Particular solutions in a notched heptagon

The vertices are A(0, 0), B(5, 0), C(8, 2), D(8, 4), E(1, 4), F(5, 2) and G(0, 1), anticlockwise. Enclose the lowest eigenvalues of the continuum −∇² with hard walls.

Bounds are rounded outwards (lower ones down, upper ones up), and the relative error ε is rounded up.

In polar coordinates about a corner, with θ = 0 on the next side and continuous across the polygon, write [ν] = J_ν(1.37r) sin νθ. If ν is a multiple of 180°/angle, this vanishes on both adjacent sides. The sum u of the terms below solves −∇²u = 1.37²u exactly, and is fitted to be small on the walls. Every fit starts from an accurate finite-element estimate of the level.

corner | angle | terms | r, θ at (6, 2.5) | value there
A | 90° | −0.32[2] | 6.500, 22.6° | −0.0282
B | 146.31° | −0.27[1.230] − 0.74[2.461] − 0.19[3.691] | 2.693, 34.5° | −0.4137
C | 123.69° | 0.73[1.455] − 0.45[2.911] | 2.062, 76.0° | 0.4297
D | 90° | 0.31[2] | 2.500, 36.9° | 0.1390
E | 26.57° | 0.04[6.776] | 5.220, 9.9° | 0.0101
F | 322.13° | 1.03[0.559] − 0.33[1.118] − 0.07[1.676] + 0.53[2.235] + 0.1[2.794] − 0.59[3.353] − 0.11[3.912] | 1.118, 195.3° | 0.8585
G | 101.31° | 0.16[1.777] − 0.17[3.553] | 6.185, 104.0° | 0.0065

side | u at its midpoint, corner by corner | proved bound on its size along the side
AB | −0.060 + 0.060 + 0.005 − 0.165 + 0.100 = −0.060 | 0.086
BC | −0.014 + 0.046 − 0.003 + 0.032 − 0.020 = 0.041 | 0.078
CD | 0.004 − 0.011 + 0.008 + 0.048 − 0.005 = 0.044 | 0.066
DE | 0.015 + 0.128 − 0.226 + 0.008 + 0.035 = −0.040 | 0.097
EF | 0.065 + 0.221 − 0.190 − 0.036 − 0.066 = −0.006 | 0.042
FG | −0.103 + 0.248 − 0.138 − 0.009 + 0.001 = −0.001 | 0.042
GA | −0.052 + 0.071 − 0.018 − 0.0001 − 0.012 ≈ −0.011 | 0.023

On the disc of radius 1.1 about (6, 2.5), the angular mean of u is 1.002 J₀(1.37r), whose square integrates to 1.002²π×1.1²(J₀² + J₁²), with J₀ = 0.508 and J₁ = 0.559 at the rim. So ‖u‖ ≥ 1.47. Then ε = (wall maximum)√area/‖u‖ ≤ 0.097√20.5/1.47 ≤ 0.30, and Moler–Payne puts a level between 1.37²/(1 ± ε), in [1.44, 2.69]. It is λ₁, since finite elements prove λ₂ ≥ 3.46. Longer sums, with the wavenumber refitted, give:

terms | relative error ε | lower | upper | time
24 | 0.082 | 1.79 | 2.12 | 0.4 s
32 | 0.0066 | 1.939 | 1.966 | 0.6 s
40 | 0.0044 | 1.943 | 1.961 | 0.7 s
48 | 0.00050 | 1.9512 | 1.9532 | 0.6 s

With one corner left out and all 40 terms placed at the others, ε is useless without F (ν = 0.559), 0.038 without C (ν = 1.455), 0.021 without B (ν = 1.230), 0.0026 without D (ν = 2), 0.0021 without A (ν = 2), 0.0017 without E (ν = 6.776) and 0.0016 without G (ν = 1.777).

Higher levels are enclosed in the same way, and numbered by finite-element bounds on their neighbours.

level | the one before ≤ | the next ≥ | ε, 48 terms | enclosure
2 | 1.96 | 4.12 | 0.0012 | 3.5255 to 3.5340
3 | 3.53 | 4.57 | 0.00071 | 4.1949 to 4.2009
4 | 4.20 | 5.65 | 0.0021 | 4.665 to 4.685